Quantum bond vibrations in an acyclic C₁₃H₁₅⁺ skeleton

In a Su–Schrieffer–Heeger model without Coulomb terms, 12 π electrons in all, each of spin ½, move on 13 carbon atoms, bonded along 1–2–3–4–5–6–7–8–9–10, 6–12–13, 8–11. The one-electron matrix h has −t on each of the 12 bonds, and each t is the coordinate of its own untruncated oscillator, with the potential (t − 1)²/κ and the quantum ω. In units of an unstrained bond's hopping, κ = 0.6 and ω = 0.05. Enclose the ground energy E, counted from the free oscillators' zero-point energy.

Bounds are rounded outwards (lower ones down, upper ones up), and both terms of a bond's energy are rounded so as to lower it. The tables' gaps come from the printed numbers.

At t = 1, det(x + h) = x(x − 1)(x + 1)(x¹⁰ − 11x⁸ + 42x⁶ − 65x⁴ + 35x² − 5). The occupied Hückel levels are −2.131, −1.781, −1.555, −1.000, −0.804, −0.471, which before rounding give −15.485. A Lewis structure that doubles 2–3, 4–5, 6–7, 8–11, 9–10, 12–13, at t = 1.6, gives E ≤ −6·2.6 = −15.6.

At any geometry the electrons' energy is at least −tr|X| − μ, with X = h − μ, and tr|X| ≤ tr(A + XA⁻¹X)/2 for every matrix A > 0. That is quadratic in the t's, so H lies above a set of softened harmonic oscillators. For μ = 0 and a diagonal A, each atom adds −A/2. A bond gains −ct², with c the mean of 1/A on its two atoms, and its ground energy is −c/(1 − κc) + (ω/2)(√(1 − κc) − 1).
A = 2, as in McClelland's bound, gives E ≥ −13·1 − 12(0.7143 + 0.0041) = −21.6208. Better, take A = 1.5 on the four atoms with one bond, 2 on the seven atoms with two bonds and 2.4 on the two atoms with three bonds:
three bonds of type 1–2: c = 7/12, 1 − κc = 13/20, energy −0.8975 − 0.0049
one bond of type 1–3: c = 13/24, 1 − κc = 27/40, energy −0.8025 − 0.0045
three bonds of type 2–2: c = 1/2, 1 − κc = 7/10, energy −0.7143 − 0.0041
five bonds of type 2–3: c = 11/24, 1 − κc = 29/40, energy −0.6322 − 0.0038
So E ≥ −(4·1.5 + 7·2 + 2·2.4)/2 − 3·0.9024 − 1·0.807 − 3·0.7184 − 5·0.636 = −21.2494.

From above, relaxing the bonds to t = 1 + κp, with p the bond order, moves the levels to −2.86, −2.44, −2.15, −1.49, −1.28, −0.78, at an elastic cost of 3.281. From the unrounded levels, that determinant gives E ≤ −18.725, and mixing in states with one phonon and one electron–hole pair gives E ≤ −18.743 (20 ms). The unrounded levels' HOMO–LUMO gap goes from 0.471 to 0.783. The tables give upper minus lower bound relative to the upper bound's gain over Hückel, here 3.258. The choice A = |X|, with μ at the Fermi level, makes the inequality exact at one geometry. At the relaxed one its diagonal is 1.37, 1.93, 1.70, 1.84, 1.69, 2.11, 1.62, 2.19, 1.87, 1.47, 1.26, 1.88, 1.45. The first two rows are worked above, and each later bound is a separate certificate with a full matrix A.
A | E ≥ | gap
a number | −21.6208 | 88%
by number of bonds | −21.2494 | 77%
|X| with every t ≈ 1.39 | −19.358 | 19%
|X| at the relaxed geometry | −18.820 | 2.4%
optimized (20 ms) | −18.818 | 2.3%

At the relaxed geometry the comparison potential touches the true one and is convex, so for classical nuclei that geometry is the global minimum (to 10⁻⁶ in energy). The optimized A leaves frequencies of 0.50, 0.52, 0.57, 0.61, 0.66, 0.70, 0.74, 0.78, 0.80, 0.83, 0.84, 0.85 times ω. Against the determinant it loses 0.093, 1.9% of that in the potential's minimum and 98.1% in zero-point energy, while the phonon admixture gains 0.018. Uncertified:
bonds | Hückel p | relaxed t | mean t in the lower bound
1–2 | 0.82 | 1.52 | 1.51
2–3 | 0.54 | 1.29 | 1.29
3–4 | 0.67 | 1.42 | 1.41
4–5 | 0.64 | 1.37 | 1.37
5–6 | 0.55 | 1.33 | 1.33
6–7 | 0.63 | 1.40 | 1.40
6–12 | 0.42 | 1.21 | 1.22
7–8 | 0.50 | 1.28 | 1.28
8–9 | 0.40 | 1.20 | 1.20
8–11 | 0.75 | 1.48 | 1.48
9–10 | 0.91 | 1.56 | 1.56
12–13 | 0.90 | 1.56 | 1.55

one change | range of relaxed t | E ≥, relaxed A | E ≥, optimized A | E ≤ | gap
ω = 0.03 | as above | −18.782 | −18.782 | −18.736 | 1.4%
ω = 0.3 | as above | −19.287 | −19.237 | −18.818 | 13%
ω = 0.5 | as above | −19.661 | −19.544 | −18.866 | 20%
ω = 1 | as above | −20.595 | −20.249 | −18.962 | 37%
κ = 0.1 | 1.04 to 1.09 | −16.038 | −16.038 | −16.022 | 3.0%
κ = 0.2 | 1.07 to 1.19 | −16.592 | −16.591 | −16.563 | 2.6%
κ = 0.3 | 1.11 to 1.28 | −17.147 | −17.146 | −17.105 | 2.5%
κ = 1.2 | 1.34 to 2.15 | unstable | −22.209 | −22.066 | 2.2%
κ = 1.5 | 1.40 to 2.45 | unstable | −23.948 | −23.748 | 2.4%